Driven Jaynes–Cummings model with a Stark term: second level of a sector

A doublet (σz = ±1, σ₊ = σ₋† = |↑⟩⟨↓|) couples to an untruncated oscillator a. In units of a's quantum,
H = a†a + 0.25σz + 0.5σz a†a + 0.8(aσ₊ + a†σ₋) + 0.25(σ₊ + σ₋).
Enclose the second-lowest eigenvalue E among the states that H connects to |0,↓⟩ (no quanta).

Bounds are rounded outwards (lower ones down, upper ones up). Gaps come from the printed numbers.

aσ₊ annihilates |0,↓⟩, and σ₊ and a†σ₋ alternately generate |0,↓⟩, |0,↑⟩, |1,↓⟩, |1,↑⟩, |2,↓⟩, …. In this chain d(n) = ⟨n|H|n⟩ and β(n) = ⟨n−1|H|n⟩², counting sites from 0.
|j,↓⟩: d(2j) = j − 0.25 − 0.5j = 0.5j − 0.25, β(2j) = 0.64j.
|j,↑⟩: d(2j+1) = j + 0.25 + 0.5j = 1.5j + 0.25, β(2j+1) = 0.0625.
Thus d = −0.25, 0.25, 0.25, 1.75, 0.75, 3.25, 1.25, 4.75, … and β = 0, 0.0625, 0.64, 0.0625, 1.28, 0.0625, 1.92, 0.0625, ….

For any weight q > 0, a link can lower the energy by at most qψ(n)² + (β/q)ψ(n−1)², by a completed square. So H ≥ diag R, with R(n) = d(n) − q(n) − β(n+1)/q(n+1) and q(0) = 0. For the tail, q(2j) = 0.4j and q(2j+1) = 1.25 give
R(2j) = 0.5j − 0.25 − 0.4j − 0.05 = 0.1j − 0.3,
R(2j+1) = 1.5j + 0.25 − 1.25 − 1.6 = 1.5j − 2.6.
Beyond site 6, R(n) ≥ R(8) = 0.1 ≥ x = −0.207, so there the pivots of H − x, eliminated inwards by p(n) = d(n) − x − β(n+1)/p(n+1), are at least q(n). From q(7) = 1.25, rounding down:
p(6): 1.457 − 0.0625/1.25 → 1.407
p(5): 3.457 − 1.92/1.407 → 2.092
p(4): 0.957 − 0.0625/2.092 → 0.927
p(3): 1.957 − 1.28/0.927 → 0.576
p(2): 0.457 − 0.0625/0.576 → 0.348
p(1): 0.457 − 0.64/0.348 → −1.383
p(0): −0.043 + 0.0625/1.383 → 0.002
With one negative pivot, Sylvester's law of inertia allows at most one level below x, so E ≥ −0.207.

Cutting the chain after site 6 can only raise each level (Ritz). At x = −0.204, rounding up:
p(6): 1.454 → 1.454
p(5): 3.454 − 1.92/1.454 → 2.134
p(4): 0.954 − 0.0625/2.134 → 0.925
p(3): 1.954 − 1.28/0.925 → 0.571
p(2): 0.454 − 0.0625/0.571 → 0.345
p(1): 0.454 − 0.64/0.345 → −1.401
p(0): −0.046 + 0.0625/1.401 → −0.001
Two are negative, so E < −0.204.

Likewise, with more digits and enough sites to converge, for levels 1 to 3:
level | uncoupled | lower | upper
1 | −0.25 | −0.6512 | −0.6511
2 | 0.25 | −0.2052 | −0.2051
3 | 0.25 | 0.0038 | 0.0039
Levels 2 and 3 stay at least 0.208 apart.

Levels 1 to 3 have the mean spacing D ≈ 0.328. Each row is a separate certificate, whose pivots keep more digits than the worked ones.
last site kept | lower (pivots) | upper (chain cut there) | gap/D | time
1 | −1.10 (tail) | 0.36 | 4.5 | 2 ms
2 | −1.10 (tail) | −0.18 | 2.8 | 3 ms
3 | −0.214 | −0.193 | 0.064 | 3 ms
5 | −0.20535 | −0.20476 | 0.0018 | 4 ms
6 | −0.205199 | −0.205173 | 7.9e-5 | 3 ms
8 | −0.205181880 | −0.205181799 | 2.5e-7 | 3 ms
(tail): set by the least R further out.

The uncertified eigenvector's largest weights are 77.7% on |0,↓⟩, 13.3% on |1,↓⟩ and 3.8% on |2,↓⟩, with ⟨a†a⟩ ≈ 0.238 and ⟨σz⟩ ≈ −0.898.